A local average in the hard-core lattice gas on the bilayer square lattice with two types of bond

The infinite bilayer square lattice has sites A and B in each cell (x,y). With a bare letter meaning cell 0, the bonds of type 1 are the translates of A–A(1,0), A–A(0,1), B–B(1,0) and B–B(0,1); those of type 2 are the translates of A–B. Each site holds n = 0 or 1 particles. The Boltzmann weight has a factor (1 − nᵢnⱼ) for each bond of type 1, (3/2)^(nᵢnⱼ) for each bond of type 2 and (1/2)^nᵢ for each site. Bound ⟨nᵢ⟩ on site A, averaged over the lattice's symmetries, in any periodic Gibbs state.

Bounds are rounded outwards (lower ones down, upper ones up), and the gaps between them come from the printed numbers.

Averaging over lattice symmetries keeps a state Gibbs. In a Gibbs state any finite set of free sites has Boltzmann probabilities given its boundary (the Dobrushin–Lanford–Ruelle equations), but the boundary's distribution is unknown. So any quantity's average lies between its least and greatest conditional mean, and terms that average to zero by symmetry may be added to it first. The tables give these conditional means, with one boundary state for each distinct row of means, and in each ⟨X⟩ is the wanted average. Boundary states that break an exclusion, or leave the free sites no allowed state, cannot occur and are left out.

Let site 0 = A be free, with the boundary 1 = A(1,0), 2 = A(−1,0), 3 = A(0,1), 4 = A(0,−1), 5 = B. Take X = n₀, Y = (n₁ + n₂ + n₃ + n₄)/4 and V = n₅. By symmetry ⟨X⟩ = ⟨Y⟩ and ⟨X⟩ = ⟨V⟩.
boundary | odds 0:1 | X | Y | V | X − (4/7)(X − Y) | X − (4/15)(X − Y) + (1/13)(X − V)
00000 | 2:1 | 1/3 | 0 | 0 | 1/7 | 0.270
00001 | 4:3 | 3/7 | 0 | 1 | 0.184 | 123/455
00010 | 1:0 | 0 | 1/4 | 0 | 1/7 | 0.067
00011 | 1:0 | 0 | 1/4 | 1 | 1/7 | −0.010
00110 | 1:0 | 0 | 1/2 | 0 | 0.286 | 0.133
00111 | 1:0 | 0 | 1/2 | 1 | 0.286 | 0.056
01110 | 1:0 | 0 | 3/4 | 0 | 0.429 | 0.200
01111 | 1:0 | 0 | 3/4 | 1 | 0.429 | 0.123
11110 | 1:0 | 0 | 1 | 0 | 0.571 | 0.267
11111 | 1:0 | 0 | 1 | 1 | 0.571 | 0.190
X − (4/7)(X − Y) is least at 00000, 00010 and 00011, so ⟨X⟩ ≥ 1/7. X − (4/15)(X − Y) + (1/13)(X − V) is greatest at 00001, so ⟨X⟩ ≤ 123/455.

Let sites 0 = A and 1 = A(0,1) be free, with the boundary 2 = A(1,0), 3 = A(−1,0), 4 = A(0,−1), 5 = B, 6 = A(1,1), 7 = A(−1,1), 8 = A(0,2), 9 = B(0,1). Take X = (n₀ + n₁)/2, Y = (n₂ + n₃ + n₄ + n₅ + n₆ + n₇ + n₈ + n₉)/8 and V = (n₅ + n₉)/2. By symmetry ⟨X⟩ = ⟨Y⟩ and ⟨X⟩ = ⟨V⟩.
boundary | odds 00:01:10 | X | Y | V | X − (4/7)(X − Y) + (1/7)(X − V) | X − (1/6)(X − Y) + (1/10)(X − V)
00000000 | 2:1:1 | 1/4 | 0 | 0 | 1/7 | 7/30
00000001 | 4:3:2 | 5/18 | 1/8 | 1/2 | 0.159 | 0.230
00000010 | 2:0:1 | 1/6 | 1/8 | 0 | 0.167 | 0.176
00000011 | 2:0:1 | 1/6 | 1/4 | 1/2 | 0.167 | 0.147
00000110 | 2:0:1 | 1/6 | 1/4 | 0 | 0.238 | 0.197
00000111 | 2:0:1 | 1/6 | 3/8 | 1/2 | 0.238 | 0.168
00001110 | 2:0:1 | 1/6 | 3/8 | 0 | 0.310 | 0.218
00001111 | 2:0:1 | 1/6 | 1/2 | 1/2 | 0.310 | 0.189
00010010 | 4:0:3 | 3/14 | 1/4 | 1/2 | 0.194 | 0.192
00010110 | 4:0:3 | 3/14 | 3/8 | 1/2 | 0.265 | 0.213
00011110 | 4:0:3 | 3/14 | 1/2 | 1/2 | 0.337 | 7/30
00100010 | 1:0:0 | 0 | 1/4 | 0 | 1/7 | 0.042
00100011 | 1:0:0 | 0 | 3/8 | 1/2 | 1/7 | 0.013
00100110 | 1:0:0 | 0 | 3/8 | 0 | 0.214 | 0.063
00100111 | 1:0:0 | 0 | 1/2 | 1/2 | 0.214 | 0.033
00101110 | 1:0:0 | 0 | 1/2 | 0 | 0.286 | 0.083
00101111 | 1:0:0 | 0 | 5/8 | 1/2 | 0.286 | 0.054
X − (4/7)(X − Y) + (1/7)(X − V) is least at 00000000, 00100010 and 00100011, so ⟨X⟩ ≥ 1/7. X − (1/6)(X − Y) + (1/10)(X − V) is greatest at 00000000 and 00011110, so ⟨X⟩ ≤ 7/30.

Using every such identity gives a linear program for the boundary states' probabilities. Each row below adds one set of free sites, which replaces any that it contains. Gaps are relative to |⟨nᵢ⟩|, which is 0.184 at the last row's midpoint.
region added | unknowns | ⟨nᵢ⟩ ≥ | ⟨nᵢ⟩ ≤ | gap | time
each single site | 12 | 0.142 | 0.270 | 70% | 0.01 s
A, B | 34 | 0.142 | 0.265 | 67% | 0.02 s
A, A(0,1) | 72 | 0.145 | 0.203 | 32% | 0.06 s
A, A(1,0), A(0,1) | 232 | 0.167 | 0.203 | 20% | 0.2 s
A, B, A(0,1) | 534 | 0.167 | 0.195 | 15% | 1 s
A, B, A(1,0), A(0,1) | 600 | 0.167 | 0.195 | 15% | 1 s
A, A(0,1), B(0,1), A(1,1), A(0,2) | 1,376 | 0.172 | 0.195 | 13% | 12 s
A(1,−1), A, A(1,0), B(1,0), A(2,0), A(1,1) | 618 | 0.172 | 0.195 | 13% | 1 s

In row 5, the range is [0.000, 0.369] from one region and its own symmetries alone, [0.148, 0.215] with identities between single sites and [0.163, 0.198] with those between pairs. The largest shifts, in total variation, that each neighbour alone can cause in a site's distribution sum to as much as 4×3/7 + 2/21 ≈ 1.81, so Dobrushin's criterion does not apply. With the weight (3/2)^(nᵢnⱼ) changed to w^(nᵢnⱼ), row 5 gives [0.164, 0.188] at w = 8/7, [0.165, 0.190] at w = 5/4, [0.171, 0.205] at w = 2 and [0.177, 0.225] at w = 3.